Stretching zero-point energy of BrCO

Consider the 2 bonds of BrCO, leaving out all other motion: 1 is C–Br (2.118 Å, a = 2.89 Å⁻¹); 2 is C–O (1.140 Å, a = 2.39 Å⁻¹). With Δrᵢ a bond's extension and aᵢ its Morse parameter, let xᵢ = aᵢΔrᵢ ∈ ℝ, pᵢ = −i∂/∂xᵢ and yᵢ = 1 − exp(−xᵢ). Wilson's kinetic matrix and B3LYP/def2-TZVPP force constants, rounded and without couplings under 0.4%, give symmetric matrices g and f. In cm⁻¹, H = p·gp + y·fy, with

p·gp = 13.5p₁² + 14p₂² − 13p₁p₂,
y·fy = 1310y₁² + 77800y₂² + 8000y₁y₂.

Bound its lowest eigenvalue E. All claims are about this model, not about experiment.

Bounds, including any figure marked "at least" or "at most", are rounded outwards (lower ones down, upper ones up); within lower bounds, ε and d·η/2 are rounded up, and the bonds' energies down, while the full N is shrunk slightly. The percentages below come from the printed numbers.

Uncoupled, each bond would be a Morse oscillator with energy √(gᵢᵢfᵢᵢ) − gᵢᵢ/4, in all 129.610 + 1040.147 = 1169.757. Since |2gᵢⱼpᵢpⱼ| ≤ ε(gᵢᵢpᵢ² + gⱼⱼpⱼ²) for ε = |gᵢⱼ|/√(gᵢᵢgⱼⱼ), and likewise for f, paying for the cross terms leaves the shares (0.527, 0.527) of the gᵢᵢ and (0.603, 0.603) of the fᵢᵢ. So E ≥ 73.18 + 586.48 = 659.66, and with one quantum in bond 1 the next level is at least 795.37.

Completing a square with any vector field F(x) gives p·gp ≥ div F − F·g⁻¹F. Take F = N(y − η) for a matrix N with diagonal d, so that div F = Σdᵢ(1 − yᵢ), and put η = f⁻¹d/2. What remains is a quadratic form, and

E ≥ tr N − d·η/2 whenever f − Nᵀg⁻¹N ⪰ 0.

For N = diag(107.1, 916.3) that matrix has the pivots 216, 4.70, and E ≥ 1023.4 − 3.52. The choice N = √(gf) makes the matrix vanish. Its trace is half the sum of the harmonic frequencies 219.9, 2042.3, which before their rounding is at least 1131.13. It has d = (91.92, 1039.21) and η = (0.0174, 0.00578), whose unrounded values give d·η/2 ≤ 3.81. A rounded version that passes the test exactly is N = [91.91, −399.32; 41.98, 1039.16], which gives 1127.26.

From above, take the product of exp(−bᵢ(1 − mᵢ)xᵢ + bᵢyᵢ), with b = (9.851, 74.55) and means ⟨y⟩ = m = (0.0359, 0.00486). Its energy is 583.42 (kinetic) + 583.37 (variances) + 4.92 (m·fm). Ritz's method multiplies it by polynomials in y. Each distance below is to the best opposite bound, 1127.32 or 1127.56, relative to the anharmonic correction 3.81.

method | bound | distance | time
N diagonal | ≥ 1019.88 | 2830% | 20 ms
N full (4 entries) | ≥ 1127.32 | 6.3% | 4 ms
degree 0 (1 function) | ≤ 1171.8 | 1170% | 10 ms
degree 2 (6 functions) | ≤ 1129.7 | 62% | 10 ms
degree 4 (15 functions) | ≤ 1127.70 | 10% | 10 ms
degree 6 (28 functions) | ≤ 1127.57 | 6.6% | 20 ms
degree 8 (45 functions) | ≤ 1127.56 | 6.3% | 10 ms

Temple's inequality cannot start, since 795.37 is 332 below the trial energy. So 1127.32 ≤ E ≤ 1127.56 for BrCO, and the uncoupled value is too high by at least 42.

Relative to the diagonal, bonds 1 and 2 are coupled by −0.473 in g and 0.396 in f, and their y's have correlation −0.273 in the Ritz state. Ignoring it costs at most 110 from below (N diagonal) and at most 45 from above (a product).

Gaps and ratios use the printed bounds unless stated. Intermediate decimals and uncertified values are each rounded from full precision. The final lower bound is that of the full N, kept to eight decimals. The rounded N that is printed proves less.